An exciton moving across a magnetic field

An electron and a hole with mass ratio m_h/m_e = 1 have pseudomomentum K = 0.8 across a field B = 0.2, which puts their guiding centres K/B = 4 apart. In units with reduced mass and Coulomb coupling 1, their relative motion has H = ½p² + 0.005(x − 4)² + 0.005y² − 1/r. Enclose E, the lowest level with even parity under y → −y and odd parity under z → −z, in the 3D continuum.

Bounds, including intermediate ones, are rounded outwards (lower ones down, upper ones up), and each ε up to which W ≥ 0 is proved is rounded down. Gaps and percentages come from the printed numbers.

Expanded, H = H₀ − 1/r with H₀ = ½p² + 0.005ρ² − 0.04x + 0.08, where ρ² = x² + y². Its normal modes have Ω = 0.1 along x; Ω = 0.1 along y, and motion along z is free. So its spectrum in the sector starts at E₀ = 0.1.

Dropping the harmonic terms leaves the Coulomb level n = 2, so E ≥ −1/8. Giving 0.445p² to the attraction puts its level n = 2 at −0.125/0.89. Then H₀ − 0.445p² starts at 0.1·√0.11 ≥ 0.0331. Together, E ≥ −0.1074. From above, the trial function r e^(−λr) with nℓ, abs(m) = 2p, 0 has ⟨H⟩ = 0.5λ² − 0.5λ + 0.08 + 0.015/λ², and λ = 0.62 gives E ≤ 0.0013.

To prove E ≥ ε, show that H − ε has no negative eigenvalue. For a share t of the kinetic energy, write H − ε = [t(p² + λ²)/2 − 1/r] + W. The bracket is diagonal in the Sturmians, which are Coulomb functions with the common exponent λ and ⟨1/r⟩ = 1. Its entries are tλn − 1, with n = radial nodes + ℓ + 1, so only the first few are negative. If W ≥ 0, then W ≥ WP(PWP)⁻¹PW for any projector P (Aronszajn), and with P on a few Sturmians that leaves a finite matrix. For one function φ, with w = ⟨s, Wφ⟩ on each Sturmian s, the determinant changes sign, so that one negative eigenvalue is lifted, if ⟨φ, Wφ⟩ + Σw²/(tλn − 1) < 0. Sturmians left out of a table have w = 0.

Take t = 0.56, λ = 0.7 and ε = −0.071. Then H₀ − 0.28p² starts at 0.1·√0.44 ≥ 0.066332. That is at least ε + tλ²/2 = 0.0662, so W ≥ 0. For the single Sturmian φ with nℓ, abs(m) = 2p, 0,
  Wφ = [0.616/r − 0.094 + 0.005ρ² − 0.04x]φ.
The table has each operator's element between s and φ at λ = 1. By scaling, w is their sum with the weights −0.094/0.7 ≈ −0.134286, 0.005/0.7³ ≈ 0.0145773 and −0.04/0.7² ≈ −0.0816327, plus 0.616 for s = φ.
s (nℓ, abs(m)) | overlap | ρ² | x | w | tλn − 1 | w²/(tλn − 1)
2p, 0 | 2 | 6 | 0 | 0.4349 | −0.216 | −0.8756
3p, 0 | −1 | −9 | 0 | 0.003090 | 0.176 | 5.4e-5
3d, 1 | 0 | 0 | −3 | 0.2449 | 0.176 | 0.3408
4p, 0 | 0 | 9√10/5 | 0 | 0.08298 | 0.568 | 0.01212
4d, 1 | 0 | 0 | √6/2 | −0.09998 | 0.568 | 0.01760
4f, 0 | 0 | −12√10/5 | 0 | −0.1106 | 0.568 | 0.02154
5p, 0 | 0 | −3√5/5 | 0 | −0.01956 | 0.96 | 4.0e-4
5f, 0 | 0 | 6√5/5 | 0 | 0.03912 | 0.96 | 0.0016
The last column and ⟨φ, Wφ⟩ = 0.4349 add up to −0.047 < 0. That lifts the bracket's only negative entry, so E ≥ −0.071.

A mixture φ = Σ c·s does better, at t = 0.61, λ = 0.6 and ε = −0.052. Then H₀ − 0.305p² starts at 0.1·√0.39 ≥ 0.062449. That covers ε + tλ²/2 = 0.0578. With ⟨X⟩ for ⟨s, Xφ⟩ at λ = 0.6,
  w = ⟨s, Wφ⟩ = 0.234·n·c − 0.048⟨1⟩ + 0.005⟨ρ²⟩ − 0.04⟨x⟩.
s (nℓ, abs(m)) | c | ⟨1⟩ | ⟨ρ²⟩ | ⟨x⟩ | w | tλn − 1 | w²/(tλn − 1)
2p, 0 | 4 | 13.33 | 111.1 | 8.333 | 1.454 | −0.268 | −7.888
3p, 0 | 0 | −6.66667 | −166.667 | −12.5000 | −0.01333 | 0.098 | 0.0018
3d, 1 | −1 | −5.000 | −111.1 | −33.33 | 0.3157 | 0.098 | 1.017
4p, 0 | 0 | 0 | 105.4 | 7.906 | 0.2108 | 0.464 | 0.09577
4d, 1 | 0 | 2.0412 | 136.08 | 13.608 | 0.03810 | 0.464 | 0.0031
4f, 2 | 0 | 0 | 0 | 13.61 | −0.5444 | 0.464 | 0.6387
4f, 0 | 0 | 0 | −140.55 | −10.541 | −0.2811 | 0.464 | 0.1703
5p, 0 | 0 | 0 | −24.845 | −1.8634 | −0.04969 | 0.83 | 0.0030
5d, 1 | 0 | 0 | −72.74 | 0 | −0.3637 | 0.83 | 0.1594
5f, 2 | 0 | 0 | 0 | −4.811 | 0.1924 | 0.83 | 0.045
5f, 0 | 0 | 0 | 49.690 | 3.7268 | 0.09938 | 0.83 | 0.012
5g, 1 | 0 | 0 | 74.24 | 0 | 0.3712 | 0.83 | 0.1660
6d, 1 | 0 | 0 | 14.848 | 0 | 0.07424 | 1.196 | 0.0046
6g, 1 | 0 | 0 | −23.48 | 0 | −0.1174 | 1.196 | 0.012
Here Σ cw = 5.500 and the last column sums to −5.559. Their total is negative, so E ≥ −0.052.

Now P takes all Sturmians with n ≤ N. The upper bound is Rayleigh–Ritz's in the same shells, with its own λ, and both are checked in interval arithmetic.
N | functions | λ | t | lower | upper | gap/binding | seconds, given λ
2 | 1 | 0.7 | 0.56 | −0.071 | 0.002 | 0.52 | 0.02
3 | 3 | 0.65 | 0.55 | −0.0493 | −0.0327 | 0.12 | 0.02
4 | 7 | 0.65 | 0.53 | −0.0454 | −0.0378 | 0.054 | 0.03
6 | 22 | 0.8 | 0.378 | −0.04212 | −0.04129 | 0.0059 | 0.05
8 | 50 | 0.8 | 0.37 | −0.041735 | −0.041629 | 7.5e-4 | 0.05
11 | 125 | 0.8 | 0.37 | −0.0416742 | −0.0416673 | 4.9e-5 | 0.06
15 | 308 | 1 | 0.25 | −0.04166977 | −0.04166963 | 9.9e-7 | 0.3
The binding energy obeys 0.14166963 ≤ E₀ − E ≤ 0.14166977, and relative gaps use its lower end. The earlier lower bounds fall short of the best upper one by 59% (free atom), 46% (shared kinetic energy), 21% (one-function projection) and 7.3% (mixture).

Perturbation theory from −1/8 adds 0.14 at first order, and −0.04224 (ℓ = 1), −0.1248 (ℓ = 2) and −0.02496 (ℓ = 3) at second order. Its total, −0.177, is below the best lower bound by 95.5% of the binding energy.

Keeping only the lowest angular momenta, at N = 11 and the same λ, with t searched afresh:
max ℓ | its weight in ψ at N = 15 (uncertified) | lower | upper
1 | 0.7621 | −0.074 | −0.001
2 | 0.2037 | −0.0491 | −0.0343
3 | 0.0227 | −0.0441 | −0.0390
4 | 0.0091 | −0.04236 | −0.04092
5 | 0.0016 | −0.04187 | −0.04143

At N = 11 and λ = 0.8, a small t leaves more Sturmians with tλn < 1, and a large t makes W ≥ 0 fail sooner:
t | 1/(tλ) | W ≥ 0 is proved up to ε = | lower
0.04 | 31.3 | 0.0851 | none found
0.09 | 13.9 | 0.0665 | none found
0.2 | 6.25 | 0.0254 | −0.041692
0.37 | 3.38 | −0.0391 | −0.0416742
0.68 | 1.84 | −0.1611 | −0.162

The best Ritz function's moments (uncertified), with the first trial's in brackets, are ⟨1/r⟩ ≈ 0.239 (0.310), ⟨x²⟩ ≈ 8.78 (3.90), ⟨y²⟩ ≈ 3.58 (3.90), ⟨z²⟩ ≈ 19.1 (11.7) and ⟨x⟩ ≈ 2.10 (0).

Other levels, bounded the same way:
sector | level | lower | upper | level − E ≥ | ≤
even in y, even in z | 1 | −0.41351 | −0.41346 | −0.37185 | −0.37179
odd in y, even in z | 1 | −0.00032 | −0.00031 | 0.04134 | 0.04136
odd in y, odd in z | 1 | 0.09156 | 0.09158 | 0.13322 | 0.13325

Varying K/B, which leaves E₀ the same:
K/B | binding at least | at most
0.4 | 0.18469 | 0.18471
2.4 | 0.16837 | 0.16838
4 | 0.14166 | 0.14167
5.2 | 0.11852 | 0.11853